Exactly solvable pieces for the mixed-spin (2, 1/2) Heisenberg model on the two-sublattice hyperoctagon lattice

Spins 2 (A sites) and 1/2 (B sites) sit on the infinite hyperoctagon lattice (the cubic three-coordinated net (10,3)-a). Its 3D cell has eight sites (A1 to A4, B1 to B4), and B3(0,0,−1) is B3 shifted by (0,0,−1) cells. Each cell's twelve bonds are equivalent, with J = 1: A1–B1, A1–B2, A1–B3, A2–B1, A2–B3(0,0,−1), A2–B4, A3–B2(1,0,0), A3–B3, A3–B4(0,−1,1), A4–B1, A4–B2(0,1,0), A4–B4(−1,0,0).
H = Σ J Sᵢ·Sⱼ counts each bond once, with ħ = 1. Bound the ground-state energy per site, e.

Decimal bounds are rounded outwards (lower ones down, upper ones up). Gaps and percentages come from the printed numbers.

Let c be the mean of ⟨S·S⟩ over the bonds. There are 3/2 bonds per site, so e = (3/2)c. An operator inequality on a small piece, averaged over its symmetry copies, constrains c in any state. Minimizing e under such constraints gives a lower bound. A piece's sites are numbered as listed, and a sum of spins shares its letter with its quantum number.

Single bonds allow −3/2 ≤ c ≤ 1 for spins 1/2 and 2, so e ≥ −9/4, with the optimum c = −3/2.

Stars.
(a) On the three-arm star {B1, A1, A2, A4}, K = S₂+S₃+S₄ and T = S₁+K give S₁·K = (1/2)T(T+1) − (1/2)K(K+1) − 3/8, with minimum −7/2 at (K, T) = (6, 11/2) (next −3 at (5, 9/2), then −5/2 at (4, 7/2)). Its three bonds give 3c ≥ −7/2, which the last optimum's −9/2 violates.
By (a), e = (1/2)(3c) ≥ −7/4, now at c = −7/6.

Trial states give upper bounds.
Put B1, B2, B3 and B4 down and A1, A2, A3 and A4 up in every cell. Then 12 of 12 bonds are antiparallel, so c = −1 and e ≤ −3/2 = −1.5.
On each antiparallel bond, with i up and j down, now apply exp(−2iθ SˣᵢSʸⱼ), and write s = sin θ, u = cos θ. These gates commute, and a partner of spin S shortens a site's mean spin by u^(2S). Summing 2S over a site's partners gives m = 3 (A1, A2, A3, A4) and 12 (B1, B2, B3, B4). With g = uᵐ⁻¹, a gated bond's ⟨S·S⟩ is multiplied by gᵢgⱼ + s(gᵢ + gⱼ):
  c = −u¹³ − su² − su¹¹
At s = 0.14, c ≈ −1.1421 and e ≤ −1.7131.

Each row keeps the pieces above it, except in the last column. Gaps run from the exact fractions above to the −1.7131 of the gated state, relative to its magnitude.
pieces added | inequalities kept for these pieces (the strongest for each left side) | e ≥ | gap | e ≥ from these and single bonds
single bonds | 2 | −2.2500 | 31% | −2.2500
stars | 1 | −1.7500 | 2.2% | −1.7500

So −1.7500 ≤ e ≤ −1.7131.